Barta's bound for the XXZ model on a polyhedron of 10 quadrilaterals and 4 hexagons

For 20 spins 1/2, H = Σ (SᵢˣSⱼˣ + SᵢʸSⱼʸ + 0.5 SᵢᶻSⱼᶻ) over 32 bonds: the path 1–2–…–20, 1–4, 1–10, 2–19, 3–18, 5–10, 5–16, 6–15, 7–14, 8–13, 9–12, 11–16, 11–20, 17–20. Bound the lowest energy E with total Sᶻ = 0, and the step from E to the lowest energy with Sᶻ = 1.

Bounds are rounded outwards (lower ones down, upper ones up) unless marked “about”, and the stars' minima are rounded down. Errors and the step's range come from the printed bounds.

Rotating the sublattice {1,3,5,7,9,11,13,15,17,19} by π about z (Marshall) makes every exchange element −1/2, so E ≥ min Hψ/ψ for any ψ > 0 on the 184,756 configurations with 10 spins down. If a counts antiparallel bonds, ψ = 1 has Hψ/ψ = 4 − 0.75a. As a is at most 32 and averages 32×2×10×10/(20×19) = 320/19, −20 ≤ E ≤ −8.631.

Take ψ = tᵃ with t = 1.18. Exchanging an antiparallel bond's spins adds −½t^(the change in a) to the diagonal energy. The worst configuration at 13 of the 24 values of a:
a | configurations | down spins of the worst | Hψ/ψ
32 | 2 | {1,3,5,7,9,11,13,15,17,19} | −4 − ½(20t⁻⁴ + 8t⁻⁵ + 4t⁻⁶) ≥ −11.648
27 | 16 | {2,4,6,8,10,11,12,14,16,18} | −2.75 − ½(t⁵ + t⁻¹ + 5t⁻² + 3t⁻³ + 15t⁻⁴ + 2t⁻⁵) ≥ −11.332
25 | 240 | {2,4,7,9,10,11,13,15,16,18} | −2.25 − ½(t³ + t + 3 + 2t⁻¹ + 7t⁻² + t⁻³ + 10t⁻⁴) ≥ −11.406
23 | 1552 | {1,2,5,6,8,11,12,14,16,18} | −1.75 − ½(t³ + 2t + 6 + 2t⁻¹ + 7t⁻² + 5t⁻⁴) ≥ −11.403
21 | 6880 | {2,4,5,7,8,11,12,14,16,18} | −1.25 − ½(t³ + 3t² + 3t + 4 + 8t⁻² + 2t⁻⁴) ≥ −11.319
20 | 13,628 | {2,4,5,7,9,12,14,16,17,19} | −1 − ½(2t² + 4t + 14) ≥ −11.753
19 | 19,088 | {1,3,7,8,10,11,12,15,16,18} | −0.75 − ½(t⁵ + 3t² + t + 11 + t⁻¹ + 2t⁻²) ≥ −11.215
17 | 28,688 | {1,2,3,7,8,10,11,14,16,17} | −0.25 − ½(2t⁴ + t³ + 3t² + 3t + 8) ≥ −10.869
15 | 23,024 | {2,3,9,10,11,12,14,15,16,18} | 0.25 − ½(t⁵ + 3t⁴ + 4t² + 2t + 5) ≥ −10.267
13 | 9488 | {2,3,4,5,11…16} | 0.75 − ½(t⁵ + 4t⁴ + t³ + 5t² + t + 1) ≥ −9.664
11 | 2208 | {3,4,5,6,11…16} | 1.25 − ½(t⁵ + 4t⁴ + t³ + 5t²) ≥ −8.074
9 | 320 | {1…6,9,10,11,12} | 1.75 − ½(5t⁴ + t³ + 3t²) ≥ −6.008
7 | 16 | {5…14} | 2.25 − ½(t⁵ + 2t³ + 4t²) ≥ −3.322
The other values of a give at least −11.721, so E ≥ −11.753. Raising t worsens the row a = 20, and lowering it a = 32. Numerically, those values of a hold 13% and 0.64% of the true state's weight.

For comparison, a star of d bonds with Sᶻ = m has its lowest level at −Δ/4 − ½√((d+1)²/4 + (Δ² − 1)m²) if |m| ≤ (d − 1)/2, where Δ = 0.5 is the zz coupling. Its polarized states, at Δd/4, lie higher. H is the sum of the stars of 3 and 4 bonds around {1,3,5,7,9,11,13,15,17,19}, with the minima −0.125 − 4/4 and −0.125 − ½√(2.5² − 0.75×0.5²), so E ≥ −8×1.125 − 2×1.357 = −11.714.

The eigenvector certifies −10.33396 ≤ E ≤ −10.33395. Barta's and Rayleigh's bounds, each optimized, with parameters counted after symmetry and errors relative to that upper end:
  tᵃ (1 parameter, 0.5 s): −11.744 (14%) and −10.035 (2.9%)
  a factor per bond (6 parameters, 0.6 s): −11.537 (12%) and −10.062 (2.6%)
  + pairs at distance 2 (14 parameters, 1 s): −11.136 (7.8%) and −10.235 (0.96%)
  + all pairs (27 parameters, 2 s): −10.855 (5.0%) and −10.291 (0.42%)
Rayleigh's best t is about 1.264, and at its unrounded value Barta's bound is about −12.5.

With 9 spins down, such functions give [−10.568, −10.098]. So by them alone the step lies between −10.568 + 10.291 = −0.277 and −10.098 + 10.855 = 0.757, which doesn't even show its sign. That sector's eigenvector certifies [−10.12451, −10.12450], and the two eigenvectors narrow the difference to [0.20944, 0.20946].